Nine quantum particles joined as a tree with eight leaves: bounds from springs

Nine distinguishable particles of mass 1, except that number 9 has mass 10, move in the two-dimensional continuum at zero total momentum. They are bonded along 12, 23, 24, 25, 26, 27, 28, 29, and H = Σpᵢ²/2mᵢ + Σ_bonds v(r), with ħ = 1. Bound the ground-state energy E for v = −1/r and v = r^(3/2).

Bounds are rounded outwards (lower ones down, upper ones up), and the constants in their formulas in the safe direction. Percentages come from the printed numbers.

If the kinetic energy is at least Σap², with each p conjugate to its bond, then E is at least the sum of the lowest levels e(a) of ap² + v. The naive split divides each particle's 1/2m equally among its bonds. Any springs kr²/2 on the bonds give a split that wastes nothing: if their ground state has ⟨r²⟩ = D on a bond, then a = kD²/2 and p = Σₗ⟨rₗ·r⟩pₗ/⟨r²⟩ (optimized Hall–Post). In the tables D, a and e are rounded down in turn, and sums count each bond of a row. For k = 1 the normal modes' z = ω² solve (z − 1)⁶(10z² − 91z + 18) = 0, and are 0.202, 1, 1, 1, 1, 1, 1, 8.90, so Σω = ΣD ≈ 9.433.
bonds | naive a | D | a
12, 23, 24, 25, 26, 27, 28 | 1/2 + 1/16 = 9/16 | 1.245912 | 0.776148
29 | 1/16 + 1/20 = 9/80 | 0.711293 | 0.252968

For v = −1/r, scaling gives e(a) = −1/a. The best springs obey k ∝ 1/D^(3/2), solved by iteration (0.08 s) and rounded.
bond | naive e | e at k = 1 | tuned k | D | a | e
12 (×7) | −1.7778 | −1.2885 | 0.16 | 3.0157 | 0.7275 | −1.3746
29 | −8.8889 | −3.9531 | 1 | 0.8807 | 0.3878 | −2.5787
Summing over bonds gives E ≥ −21.3335 (naive), −12.9726 (k = 1) and −12.2009 (tuned k). Parabolas α + 2.05 kr²/2 that touch v lie above it, so envelope theory gives Σα + Σω ≤ −9.1467 + 4.2584 × √2.05, and E ≤ −3.0495. A Gaussian with variances sD has ⟨H⟩ ≤ 1.0646/s − 6.3874/√s, so E ≤ −9.5807 at s = 0.111. Write it as exp(−ρ²/4s). Any function of this hyperradius ρ sees at most −0.26615∇² − 24.329/ρ in 16 dimensions, the operator that reproduces those terms, so E ≤ −9.8841. On a tree, a product of two-body ground states has no cross terms, so E ≤ 7 e(1) + e(11/20) ≤ −8.8181.
Thus −12.2009 ≤ E ≤ −9.8841. Relative to the best upper bound, the three splits fall short by 116%, 31% and 23%, and the envelope misses by 69%. Tuning the springs closes 25% of the gap left at k = 1.

For v = r^(3/2), scaling gives e(a) ≥ 1.88446 a^(3/7). The best springs obey k ∝ 1/D^(1/4), solved by iteration (0.08 s) and rounded.
bond | naive e | e at k = 1 | tuned k | D | a | e
12 (×7) | 1.472 | 1.69051 | 0.86 | 1.341384 | 0.773703 | 1.68823
29 | 0.738 | 1.04558 | 1 | 0.724523 | 0.262466 | 1.06222
Summing over bonds gives E ≥ 11.042 (naive), 12.87915 (k = 1) and 12.87983 (tuned k). Parabolas α + 1.74 kr²/2 that touch v lie above it, so envelope theory gives Σα + Σω ≤ 1.923 + 8.800 × √1.74, and E ≤ 13.531. A Gaussian with variances sD has ⟨H⟩ ≤ 2.19992/s + 14.6998 s^(3/4), so E ≤ 12.894 at s = 0.398. Functions of its hyperradius see at most −0.549980∇² + 1.85890 ρ^(3/2) in 16 dimensions, so E ≤ 12.891. On a tree, a product of two-body ground states has no cross terms, so E ≤ 7 e(1) + e(11/20) ≤ 14.650, as e(1) ≤ 1.88447.
Thus 12.87983 ≤ E ≤ 12.891. Relative to the best upper bound, the three splits fall short by 14%, 0.092% and 0.087%, and the envelope misses by 5.0%. Tuning the springs closes 6% of the gap left at k = 1.